Stability against breakup of K⁺ π⁺ π⁻ π⁻

Four point charges move in continuous three-dimensional space, with H = Σ pᵢ²/2mᵢ + Σᵢ<ⱼ qᵢqⱼ/rᵢⱼ and ħ = 1. Particles 1 to 4 are K⁺, π⁺, π⁻, π⁻, with charges +1, +1, −1, −1 and masses 4.672, 1.321, 1.321, 1.321 in muon masses, so that energies are in muonic hartree. Only Coulomb forces act, and nothing decays. E is the bottom of the spectrum, at zero total momentum, with identical particles symmetric in space. Labels such as 13 name groups of particles. Is there a bound state, and by how much?

All bounds are rounded outwards (lower ones down, upper ones up), with T and the required −V rounded up. Percentages come from the printed numbers and, except the first trial function's, are rounded down.

By the HVZ theorem the continuum starts at the lowest breakup into two fragments. A trial energy proves binding only against lower bounds on those. A fragment with no attraction counts as 0, and a pair with attraction −g/r and ν = 1/mᵢ + 1/mⱼ has −g²/(2ν). Triples are bounded below by a verified local energy (Barta) or by their pairs. Upper bounds come from Gaussians or from their own breakups. Rounded outwards:
13 (K⁺ π⁻), 14: g = 1, ν = 1/4.672 + 1/1.321, energy [−0.51492, −0.51491]
23 (π⁺ π⁻), 24: g = 1, ν = 1/1.321 + 1/1.321, energy −0.33025
123 (K⁺ π⁺ π⁻), 124: [−0.51577, −0.51491], not shown to be below its pair 13
134 (K⁺ π⁻ π⁻): [−0.54203, −0.53871], at least 4.6% below its pair 13
234 (π⁺ π⁻ π⁻): [−0.34790, −0.34610], at least 4.7% below its pair 23

The breakups, up to symmetry, are:
fragments | their charges | energy
13 + 24 | 0, 0 | [−0.84517, −0.84516]
134 + 2 | −1, +1 | [−0.54203, −0.53871]
123 + 4 | +1, −1 | [−0.51577, −0.51491]
234 + 1 | −1, +1 | [−0.34790, −0.34610]
12 + 34 | +2, −2 | 0
The lowest is 13 + 24.

A first trial function is exp(−Σ aᵢⱼrᵢⱼ²), with a₁₃ = a₁₄ = 0.13, a₂₃ = a₂₄ = 0.050 and the rest zero. Its kinetic energy is (3/2)Σaν ≈ (3/2)(2 × 0.13 × 0.9710 + 2 × 0.050 × 1.514) ≈ 0.606. Each ⟨1/r⟩ is √(8/(πΩ)), where Ω is the pair's resistance in a network of conductances aᵢⱼ: Ω₁₂ = 13.85, Ω₁₃ = Ω₁₄ = 6.624, Ω₂₃ = Ω₂₄ = 12.78, Ω₃₄ = 11.11. The potential energy is 0.4288 − 2 × 0.6200 − 2 × 0.4464 + 0.4788 ≈ −1.225. The total, about −0.619, is 27% short of −0.84517.

Sums of such Gaussians, symmetrized and with every aᵢⱼ locally optimized as a random search adds terms, under a growing cap on their widths, give in ball arithmetic the upper bounds U. Margins are relative, and rounded down.
Gaussians | U | margin below −0.84517 | seconds
1 | −0.720 | −14.9% | 0.09
3 | −0.825 | −2.39% | 0.2
8 | −0.861 | 1.87% | 0.7
20 | −0.87390 | 3.39% | 2.4
60 | −0.87663 | 3.72% | 6.1
200 | −0.87685 | 3.74% | 23

U first passes −0.84517 with eight Gaussians. The system is bound, by at least 0.0316. A separate splitting of H into triples gives E ≥ −0.9954, so the binding energy is at most 0.151.

In the last trial state (⟨1/r⟩ is rounded so as to raise the energy, and ⟨r⟩ is uncertified):
pairs | qᵢqⱼ | ⟨1/r⟩ | ⟨r⟩ | ⟨r⟩ of the pair alone
12 | +1 | 0.37960 | 3.43 | –
13, 14 | −1 | 0.73944 | 2.33 | 1.46
23, 24 | −1 | 0.51998 | 2.94 | 2.27
34 | +1 | 0.38555 | 3.46 | –
Its potential energy is thus V ≤ −1.7536, and its kinetic energy is found to be T ≤ 0.57868/m₁ + 0.22994/m₂ + 0.38239/m₃ + 0.38239/m₄. For other masses the same state, best dilated, gives E ≤ −V²/(4T). That proves binding if it's below each breakup whose fragments don't have opposite charges, since a 1/r tail binds any that do. For example:
change | T | E ≤ | those breakups ≥ | verdict
m₁ × 0.8 | 0.90784 | −0.8468 | −0.8183 (13 + 24) | bound
m₁ × 1.25 | 0.85210 | −0.9022 | −0.8690 (13 + 24) | bound
m₂ × 0.8 | 0.92039 | −0.8352 | −0.8085 (13 + 24) | bound
m₂ × 1.25 | 0.84206 | −0.9129 | −0.8819 (13 + 24) | bound
m₃ × 0.8 | 0.94924 | −0.8098 | −0.8085 (14 + 23) | bound
m₃ × 1.25 | 0.81898 | −0.9387 | −0.9403 (13 + 24) | undecided
m₃ and m₄ × 0.8 | 1.0217 | −0.7524 | −0.7245 (13 + 24) | bound
m₃ and m₄ × 1.25 | 0.76108 | −1.0101 | −0.9770 (13 + 24) | bound
At the original masses it's enough that −V ≥ 1.7218 > √(4 × 0.87687 × 0.84517). The repulsions add up to at most 0.7652 and can only raise thresholds, so they could all be 4.1% stronger.

Suppose that only one level of the trial state's symmetry lay below ρ = −0.84517, which isn't proved. With the state's variance of 0.0150 and ρ − U ≥ 0.0316, Temple's inequality would give E ≥ −0.8768525 − 0.0150/0.0316 ≥ −1.352, no better than −0.9954. A further calculation, which weights the residual by the inverse kinetic energy (Lehmann and Goerisch), would give −0.877410. Without the hypothesis, this shows only that some level lies between that value and ρ.